Is there a gap in a four-state chain with the moves 01 ↔ 10 and 22 ↔ 31?

Each site of an infinite chain has the states |0⟩, |1⟩, |2⟩, |3⟩, and H = Σhᵢ, where hᵢ acts on 2 consecutive sites as P₁ + P₂, with orthogonal projectors on
P₁: 3|01⟩ − 2|10⟩
P₂: 2|22⟩ − |31⟩
Bound Δ, the infimum of the positive spectrum over all finite defects and domain walls between zero-energy states.

All bounds are rounded outwards (lower ones down, upper ones up). The percentage width comes from the printed bounds, as does the percentage after “at least”, which is rounded down.

The moves conserve the counts 2N(1) + N(2) and N(1) − N(3). Up to period 3, the repeating patterns on which no term acts are 0, 1, 3, 02, 03, 12, 23, 002, 003, 023, 032, 033, 112, 132 and 233.

Upper bounds. H maps a finite defect in such patterns only to other shapes and positions of it, and any positive level among these is at least Δ (z is the Bloch phase per step, tried at ±1). A search of hundreds of defects for low levels gave these examples:
- …333 111… and …333 22 111… form a closed class, which stays in place. On it 5H = [[1,−2], [−2,4]]. Here there is 1 zero mode, and the next level is 1.
- …000 23 111…, …000 222 111… and …000 312 111… form a closed class, which stays in place. On it 5H = [[1,−2,0], [−2,8,−2], [0,−2,1]]. Here there is 1 zero mode, and the next level is 1/5.
- …000 1 000… only hops, in steps of 1. On it 13H = 13 − 6z − 6z⁻¹. At z = 1 this is 1/13.

On 3 sites, h₁+h₂ splits the strings on which it acts into connected classes:
001 010 100 (and 1 more with this spectrum): [[9,−6,0], [−6,13,−6], [0,−6,4]]/13, eigenvalues 0, 7/13, 19/13
012 102 (and 7 more with this spectrum): [[9,−6], [−6,4]]/13, eigenvalues 0, 1
220 301 310: [[52,0,−26], [0,45,−30], [−26,−30,33]]/65, characteristic polynomial x(65x² − 130x + 61), eigenvalues 0, (65 − 2√65)/65, (65 + 2√65)/65
222 231 312: [[8,−2,−2], [−2,1,0], [−2,0,1]]/5, eigenvalues 0, 1/5, 9/5

Lower bounds. Let εₘ be the least nonzero level of m consecutive terms with open ends. Terms more than 1 apart commute, so their products are ≥ 0, and ‖h‖ ≤ 1. Squaring the block and adding its translates, as Knabe did, then gives Δ ≥ (mεₘ − 1)/(m − 1), which no length below makes positive. More flexibly, a semidefinite program makes Σᵢⱼhᵢhⱼ/(m − |i − j|) − γΣhᵢ/m + Y⊗1 − 1⊗Y ≥ 0 on the block, where Y acts on the excited states of m − 1 terms, within each class of strings that they connect. Over all translates Y cancels and only distant products are missing, so H² ≥ γH and Δ ≥ γ.
m | largest matrix | εₘ ≥ | in the class of | unknowns in Y | γ | seconds
2 | 3 | 1/5 | 222 | 2 | fails (≈ −0.60) | 0.02
3 | 6 | 0.1471 | 2222 | 20 | fails (≈ −0.037) | 0.05
4 | 10 | 0.1223 | 22222 | 145 | 0.0596 | 1
5 | 20 | 0.1056 | 222222 | 927 | 0.0596 | 6

What mattered at m = 5. Each version of that inequality is limited by a worst block state (uncertified), whose products at distance 0, 1, … add up to about the best γ, in units of its energy. With Y = 0 it has 38, 44, 10, 6, 2% of its energy on successive terms, whereas Y forces equal shares.
version | % of its energy in the leading parts of h | products by distance | γ
Y = 0 | P₂: 82, P₁: 18 | 1.000, −1.077, ≈0, ≈0, ≈0 | none
no products beyond distance 1 | P₂: 100 | 1.000, −1.190 | none
full | P₂: 100 | 1.0000, −1.0700, 0.1297, ≈0, ≈0 | 0.0596

So 0.0596 ≤ Δ ≤ 1/13, a width of 23% of the upper bound. The level ε₅ exceeds Δ by at least 37%.